Exactly solvable pieces for the spin-3/2 Heisenberg model on a six-coordinated hexagonal net, J = (1, 1/4)

Spins 3/2 sit on an infinite six-coordinated hexagonal net. Its 3D cell has six sites (A1 to A6), and A2(1,0,0) is A2 shifted by (1,0,0) cells. Each cell's 18 bonds form two symmetry classes:
class 1, J₁ = 1: A1–A2, A1–A2(1,0,0), A1–A3, A1–A3(0,−1,0), A2–A6, A2–A6(1,1,0), A3–A4, A3–A4(1,1,0), A4–A5, A4–A5(−1,0,0), A5–A6(1,0,−1), A5–A6(1,1,−1) (making a connected net)
class 2, J₂ = 1/4: A1–A4(1,0,1), A1–A6(1,0,−1), A2–A3(0,0,1), A2–A5, A3–A5(0,0,1), A4–A6 (making chains)
H = Σ J Sᵢ·Sⱼ counts each bond once, with ħ = 1. Bound the ground-state energy per site, e.

Decimal bounds are rounded outwards (lower ones down, upper ones up). Gaps and percentages come from the printed numbers.

Let cₖ be the mean of ⟨S·S⟩ over class k. The classes have 2 and 1 bonds per site, so e = 2c₁ + (1/4)c₂. An operator inequality on a small piece, averaged over its symmetry copies, constrains c₁ and c₂ in any state. Minimizing e under such constraints gives a lower bound. A piece's sites are numbered as listed, and a sum of spins shares its letter with its quantum number.

Single bonds allow −15/4 ≤ c₁, c₂ ≤ 9/4, so e ≥ −135/16, with the optimum c = (−15/4, −15/4).

Stars.
(a) On the four-arm star {A1, A2, A3, A2(1,0,0), A3(0,−1,0)}, K = S₂+S₃+S₄+S₅ and T = S₁+K give S₁·K = (1/2)T(T+1) − (1/2)K(K+1) − 15/8, with minimum −21/2 at (K, T) = (6, 9/2) (next −9 at (5, 7/2), then −15/2 at (4, 5/2)). Its four bonds of class 1 give 4c₁ ≥ −21/2, which the last optimum's −15 violates.
(b) On the six-arm star {A1, A2, A3, A2(1,0,0), A3(0,−1,0), A4(1,0,1), A6(1,0,−1)}, K = S₂+…+S₇ and T = S₁+K give S₁·K = (1/2)T(T+1) − (1/2)K(K+1) − 15/8, with minimum −15 at (K, T) = (9, 15/2) (next −27/2 at (8, 13/2), then −12 at (7, 11/2)). Its bonds 1–2, 1–3, 1–4, 1–5 (class 1) and 1–6, 1–7 (class 2) give 4c₁ + 2c₂ ≥ −15, which the last optimum's −45/2 violates.
By (a) and (b), e = (3/8)(4c₁) + (1/8)(4c₁ + 2c₂) ≥ −63/16 − 15/8 = −93/16, now at c = (−21/8, −9/4).

Complete multipartite pieces.
(c) On the square {A1, A5, A2, A6(1,0,−1)} (opposite corners first), K = S₁+S₂, L = S₃+S₄ and T = K+L give K·L = (1/2)T(T+1) − (1/2)L(L+1) − (1/2)K(K+1), with minimum −12 at (K, L, T) = (3, 3, 0) (next −11 at (3, 3, 1)). Its bonds 1–3, 2–4 (class 1) and 1–4, 2–3 (class 2) give 2c₁ + 2c₂ ≥ −12, which the last optimum's −39/4 satisfies.
They gain nothing, as c = (−21/8, −9/4) still satisfies the one inequality kept for these pieces.

Trial states give upper bounds.
Point the spins in a plane, with A1 at 0°, A2 at 150°, A3 at 210°, A4 at 60°, A5 at 270°, A6 at 300°, and turn them by 0°, 0° and 180° per cell along the three axes. Then c₁ = (9/4)cos 150° and c₂ = (9/4)cos 120°, so e ≤ −4.1783.
Put A2, A3 and A5 down and A1, A4 and A6 up in every cell. Then 12 of 12 and 0 of 6 bonds are antiparallel, so c = (−9/4, 9/4) and e ≤ −63/16 = −3.9375.
On each antiparallel bond, with i up and j down, now apply exp(−2iθ SˣᵢSʸⱼ), and write s = sin θ, u = cos θ. These gates commute, and a partner of spin S shortens a site's mean spin by u^(2S). Summing 2S over a site's partners gives m = 12. With g = uᵐ⁻¹, a gated bond's ⟨S·S⟩ is multiplied by gᵢgⱼ + s(gᵢ + gⱼ), and any other's by u^(2S) for each partner that its ends don't share:
  c₁ = −(9/4)u²² − (9/2)su¹¹
  c₂ = (9/4)u²⁴
At s = 0.1, c ≈ (−2.4403, 1.9944) and e ≤ −4.3820.

Each row keeps the pieces above it, except in the last column. Gaps run from the exact fractions above to the −4.3820 of the gated state, relative to its magnitude.
pieces added | inequalities kept for these pieces (the strongest for each left side) | e ≥ | gap | e ≥ from these and single bonds
single bonds | 4 | −8.4375 | 93% | −8.4375
stars | 6 | −5.8125 | 33% | −5.8125
complete multipartite pieces | 1 | −5.8125 | 33% | −8.0625
The last column also rests on:
  for complete multipartite pieces, e = (7/4)c₁ + (1/8)(2c₁ + 2c₂) ≥ −105/16 − 3/2 = −129/16
Of the inequalities kept in all rows together, four aren't printed above, as no bound in the table needs them.

So −5.8125 ≤ e ≤ −4.3820. The gated state leaves slack 0.7388 in (a) and 9.2276 in (b). Multiplied by 3/8 and 1/8, that is 19% and 81% of the gap of 1.4305. With e ≤ −4.3820, the inequalities above force −2.625 ≤ c₁ ≤ −1.722.

Varying J₂ alone also uses:
  2c₁ + 2c₂ ≥ −21/2, from equal weights on the four-arm star {A1, A2, A3, A4(1,0,1), A6(1,0,−1)}
The bound is then a broken line:
J₂ | optimal c | e ≥
0 to 1 | (−21/8, −9/4) | −21/4 − (9/4)J₂
1 to 2 | (−9/4, −3) | −9/2 − 3J₂